Bounds on the spin states of a linear trimer of face-sharing t₂g ions with five electrons

The cluster has nine orbitals and five electrons, with model parameters in eV:
- ions A and C: orbitals a, e and e′ at ε = 0; U = 1.5, J = 0.3
- ion B: orbitals a, e and e′ at ε = −2; U = 1.5, J = 0.3
Each atom has Σ εᵢnᵢ + U Σ nᵢ↑nᵢ↓, plus Kanamori's (U − 5J/2)nᵢnⱼ − 2J Sᵢ·Sⱼ + J(c†ᵢ↑c†ᵢ↓cⱼ↓cⱼ↑ + h.c.) for each pair of its orbitals. The hopping −t Σσ (c†ᵢσ cⱼσ + h.c.) has t = 0.6 for A(a)–B(a) and B(a)–C(a); t = −0.15 for A(e)–B(e), A(e′)–B(e′), B(e)–C(e) and B(e′)–C(e′).

E(S) is this finite model's lowest energy with total spin S, measured from −4.2 eV, the rounded minimum without hopping. Which spin is lowest, and how much of the Hilbert space does a proof need?

Bounds are rounded outwards (lower ones down, upper ones up, after a tiny safety margin that can shift even round values). Unless stated otherwise, differences and percentages come from the printed numbers.

Write n(s) for an atom with n electrons and spin s. The atomic multiplets used below are
- A and C: 0(0) at 0; 1(1/2) at 0; 2(1) at 0.6; 2(0) at 1.2
- B: 2(1) at −3.4; 2(0) at −2.8; 3(3/2) at −4.2; 3(1/2) at −3.3 and −2.7; 4(1) at −2.9; 4(0) at −2.3

Sort the states of spin S into classes by the multiplet on each atom, merging classes that differ by a symmetry of the bond pattern. If a state's parts have lengths xₖ, then ⟨H⟩ ≥ Σ fₖxₖ² − 2Σ τₖₗxₖxₗ, where fₖ is class k's atomic energy and τₖₗ, for l < k, is the norm of the hopping between two classes. So this comparison matrix's lowest eigenvalue bounds E(S) from below. H also conserves the parity of the electron count in each of {A(a), B(a), C(a)}, {A(e), B(e), C(e)} and {A(e′), B(e′), C(e′)}, so each parity sector can have its own matrix, and E(S) is at least the least of their bounds. Numerically a lowest state lies in (even, even, odd) for S = 1/2, (even, odd, even) for S = 3/2 and (odd, even, even) for S = 5/2. There the matrix has 53 classes for S = 1/2, 29 classes for S = 3/2 and seven classes for S = 5/2, of which the table lists the main ones.

class | A B C | f | τ to earlier rows, S = 1/2 | τ to earlier rows, S = 3/2 | τ to earlier rows, S = 5/2 | x² at the bound, S = 1/2 | true weight
1 | 1(1/2) 3(3/2) 1(1/2) | 0 | – | – | – | 0.089 | 0.408
2 | 2(1) 3(3/2) 0(0) | 0.6 | – | – | – | 0.043 | 0.110
3 | 1(1/2) 3(1/2) 1(1/2) | 0.9 | – | – | no such state | 0.146 | 0.078
4 | 2(0) 3(3/2) 0(0) | 1.2 | no such state | – | no such state | – | –
5 | 1(1/2) 4(1) 0(0) | 1.3 | 0.714 to 1, 0.714 to 2, 0.550 to 3 | 0.694 to 1, 0.565 to 2, 0.627 to 3, 0.437 to 4 | no such state | 0.103 | 0.199
6 | 2(1) 2(1) 1(1/2) | 1.4 | 0.377 to 1, 0.636 to 2, 0.741 to 3 | 0.632 to 1, 0.636 to 2, 0.632 to 3 | 0.875 to 1, 0.636 to 2 | 0.137 | 0.075
7 | 1(1/2) 3(1/2) 1(1/2) | 1.5 | 0.530 to 5, 0.751 to 6 | 0.609 to 5, 0.640 to 6 | no such state | 0.092 | 0.014
8 | 2(1) 3(1/2) 0(0) | 1.5 | 0.253 to 5, 0.609 to 6 | 0.505 to 5, 0.609 to 6 | no such state | 0.041 | 0.009
9 | 1(1/2) 4(0) 0(0) | 1.9 | 0.868 to 3, 0.544 to 7, 0.758 to 8 | no such state | no such state | 0.053 | 0.008
10 | 2(0) 2(1) 1(1/2) | 2 | 0.791 to 1, 0.504 to 3, 0.436 to 7 | 0.631 to 1, 0.580 to 3, 0.636 to 4, 0.503 to 7 | no such state | 0.053 | 0.048
11 | 2(1) 2(0) 1(1/2) | 2 | 0.627 to 3, 0.396 to 7, 0.609 to 8 | 0.641 to 3, 0.456 to 7, 0.609 to 8 | no such state | 0.037 | 0.005
12 | 2(0) 3(1/2) 0(0) | 2.1 | 0.495 to 5, 0.437 to 9, 0.609 to 10 | no such state | no such state | 0.022 | 0.014
13 | 2(1) 3(1/2) 0(0) | 2.1 | 0.0530 to 5, 0.536 to 6, 0.437 to 9, 0.362 to 11 | 0.106 to 5, 0.536 to 6, 0.362 to 11 | no such state | 0.019 | 0.001
14 | 2(0) 2(0) 1(1/2) | 2.6 | 0.813 to 3, 0.515 to 7, 0.609 to 12 | no such state | no such state | 0.033 | 0.002
the rest | … | … | … | … | … | 0.132 | 0.029

With their entries unrounded, the whole matrices' lowest eigenvalues are at least −1.981, −1.568 and −0.565. Next, keep all states below a cut in f. Alone they give an upper bound. Keeping their coupling to the rest, whose own block is replaced by floors from its comparison matrix, gives a lower bound. For S = 1/2 the cuts keep 105, 821 and 1623 of 1890 states. The last row is a verified diagonalization, and the others took 22 s in all.

method | E(1/2) | E(3/2) | E(5/2)
classes by charge alone | ≥ −1.660 | ≥ −1.525 | ≥ −0.592
classes by multiplet | ≥ −2.313 | ≥ −1.850 | ≥ −0.592
classes by multiplet and parity | ≥ −1.981 | ≥ −1.592 | ≥ −0.565
cut at 1 eV | [−1.981, 0.001] | [−1.592, 0.001] | [−0.532, 0.001]
cut at 3 eV | [−0.989, −0.910] | [−0.897, −0.845] | [−0.433, −0.420]
cut at 6 eV | [−0.952, −0.951] | [−0.882, −0.881] | [−0.431, −0.430]
all states | [−0.9518, −0.9517] | [−0.8816, −0.8815] | [−0.4308, −0.4307]

For S = 1/2 the multiplet bound in the sector shown misses the last row's upper end by 1.0293 eV, or 108% of |E(1/2)|, which measures the gain from hopping. Making the true state's couplings between classes all negative accounts for 1% of the unrounded slack; that part is interference around loops of classes. Finer classes needn't help: for S = 1/2 and 3/2, splitting the charge classes by multiplet lowers the bound. The ground state is a doublet, and the quartet is 70.1 to 70.3 meV higher. Given its upper bound, the rows down to the cut at 3 eV already exclude the other spins shown.

With every hopping scaled, the bound by multiplet and parity and a numerical eigenvector give these brackets.

factor | E(1/2) | E(3/2) | E(5/2) | width/|E(1/2)|
0.25 | [−0.092, −0.074] | [−0.079, −0.055] | [−0.0347, −0.0334] | 24%
0.5 | [−0.436, −0.280] | [−0.377, −0.229] | [−0.143, −0.126] | 56%
1.5 | [−3.862, −1.895] | [−3.088, −1.729] | [−1.149, −0.822] | 104%
2 | [−5.826, −2.926] | [−4.669, −2.647] | [−1.805, −1.262] | 99%